A one-dimensional mixture of two Bose gases and two Fermi gases with contact repulsion

Spinless particles fill an infinite line, with ħ = 1, total density 1 and pair potentials λc δ(x − x′). We bound the ground-state energy per particle, E, at λ = 0.05, 0.1, 1 and 5.

Species | Density | Mass | c with A | c with B | c with C | c with D
A (boson) | 0.3 | 1 | 4 | 3 | 0 | 1
B (boson) | 0.2 | 2 | 3 | 4 | 3 | 0
C (fermion) | 0.1 | 0.5 | 0 | 3 | – | 5
D (fermion) | 0.4 | 2 | 1 | 0 | 5 | –

Bounds on E and e(γ) are rounded outwards (lower ones down, upper ones up). Gaps come from the printed numbers.

A Lieb–Liniger gas of density n, inverse mass μ and coupling g has the energy density μn³e(γ)/2, with γ = g/(μn). Here e rises from γ at weak coupling to π²/3, and is enclosed from its integral equation, at the unrounded γ. The lowest state of any symmetry is bosonic, so this is a lower bound for any set of species that share μ and g. Split H into such pieces, where the μ's of those that hold a species add to at most its 1/mass, and the g's of those that hold a pair to at most its λc. The pieces' energies add to a lower bound. Like fermions never meet, so their coupling counts as ∞.

λ | Piece | n | μ | g | γ | e(γ) ≥ | Energy
0.05 | AB | 0.5 | 0.44 | 0.15 | 0.682 | 0.4725 | 0.01299
0.05 | AD | 0.7 | 0.022 | 0.05 | 3.25 | 1.414 | 0.00534
0.05 | BC | 0.3 | 0.0584 | 0.05 | 2.85 | 1.312 | 0.00103
0.05 | CD | 0.5 | 0.044 | 0.25 | 11.4 | 2.398 | 0.00659
0.05 | C | 0.1 | 1.8976 | ∞ | ∞ | 3.289 | 0.00312
0.05 | D | 0.4 | 0.434 | ∞ | ∞ | 3.289 | 0.04568
So E ≥ 0.0747. Unused coupling: BC 0.1.
0.1 | AB | 0.5 | 0.45 | 0.3 | 1.33 | 0.79234 | 0.02228
0.1 | AD | 0.7 | 0.044 | 0.1 | 3.25 | 1.4148 | 0.01068
0.1 | BC | 0.3 | 0.05 | 0.1 | 6.67 | 2.0035 | 0.00135
0.1 | CD | 0.5 | 0.089 | 0.5 | 11.2 | 2.3911 | 0.01330
0.1 | C | 0.1 | 1.861 | ∞ | ∞ | 3.2898 | 0.00306
0.1 | D | 0.4 | 0.367 | ∞ | ∞ | 3.2898 | 0.03864
So E ≥ 0.0893. Unused coupling: BC 0.2.
1 | AB | 0.5 | 0.5 | 2.66 | 10.6 | 2.354 | 0.0736
1 | AD | 0.7 | 0.25 | 1 | 5.71 | 1.878 | 0.0805
1 | CD | 0.5 | 0.248 | 5 | 40.3 | 2.987 | 0.0463
1 | A | 0.3 | 0.25 | 0.34 | 4.53 | 1.687 | 0.0057
1 | C | 0.1 | 1.752 | ∞ | ∞ | 3.289 | 0.0029
1 | D | 0.4 | 0.002 | ∞ | ∞ | 3.289 | 0.0002
So E ≥ 0.209. Unused coupling: AB 0.34, BB 1.34, BC 3.
5 | AB | 0.5 | 0.5 | 15 | 60.0 | 3.081 | 0.0963
5 | AD | 0.7 | 0.5 | 5 | 14.3 | 2.543 | 0.2181
5 | C | 0.1 | 2 | ∞ | ∞ | 3.289 | 0.0033
So E ≥ 0.317. Unused coupling: BB 5, BC 15, CD 25.

From above, a group of species shares one Lieb–Liniger wavefunction, with μ averaged over its particles and g over its pairs. Groups that overlap are independent, and add the mean field λc n n′ for each two of their species. Separate domains divide the line; n is then the density inside one, and its energy is weighted by its share.

λ | Group | Domain (share) | n | μ | g | γ | e(γ) ≤ | Energy
0.05 | AB | 1 (1) | 0.5 | 0.8 | 0.176 | 0.440 | 0.3286 | 0.01643
0.05 | C | 1 (1) | 0.1 | 2 | ∞ | ∞ | 3.290 | 0.00329
0.05 | D | 1 (1) | 0.4 | 0.5 | ∞ | ∞ | 3.290 | 0.05264
Mean field adds 0.01900, so E ≤ 0.0914.
0.1 | AB | 1 (1) | 0.5 | 0.8 | 0.352 | 0.880 | 0.5790 | 0.02895
0.1 | C | 1 (1) | 0.1 | 2 | ∞ | ∞ | 3.290 | 0.00329
0.1 | D | 1 (1) | 0.4 | 0.5 | ∞ | ∞ | 3.290 | 0.05264
Mean field adds 0.03800, so E ≤ 0.1229.
1 | A | 1 (0.42) | 5/7 | 1 | 4 | 5.60 | 1.863 | 0.1426
1 | C | 1 (0.42) | 5/21 | 2 | ∞ | ∞ | 3.290 | 0.0187
1 | B | 2 (0.58) | 10/29 | 0.5 | 4 | 23.2 | 2.793 | 0.0166
1 | D | 2 (0.58) | 20/29 | 0.5 | ∞ | ∞ | 3.290 | 0.1565
So E ≤ 0.335.
5 | A | 1 (0.47) | 30/47 | 1 | 20 | 31.3 | 2.909 | 0.1778
5 | C | 1 (0.47) | 10/47 | 2 | ∞ | ∞ | 3.290 | 0.0149
5 | B | 2 (0.53) | 20/53 | 0.5 | 20 | 106 | 3.170 | 0.0226
5 | D | 2 (0.53) | 40/53 | 0.5 | ∞ | ∞ | 3.290 | 0.1874
So E ≤ 0.403.

Method | λ = 0.05 | λ = 0.1 | λ = 1 | λ = 5
E ≥, pieces of one species (0.03 s per λ) | 0.0642 | 0.0697 | 0.095 | 0.104
E ≥, pieces of up to two species (0.08 s) | 0.0747 | 0.0893 | 0.209 | 0.317
E ≥, pieces of up to three species (0.07 s) | 0.0747 | 0.0893 | 0.209 | 0.317
E ≥, pieces of up to four species (0.07 s) | 0.0747 | 0.0893 | 0.209 | 0.317
E ≤, all independent | 0.0923 | 0.1258 | 0.656 | 2.905
E ≤, one group | 1.3160 | 1.3160 | 1.316 | 1.316
E ≤, all apart | 0.3327 | 0.4145 | 0.874 | 1.119
E ≤, best grouping | 0.0914 | 0.1229 | 0.335 | 0.403
best gap/upper bound | 18% | 27% | 38% | 21%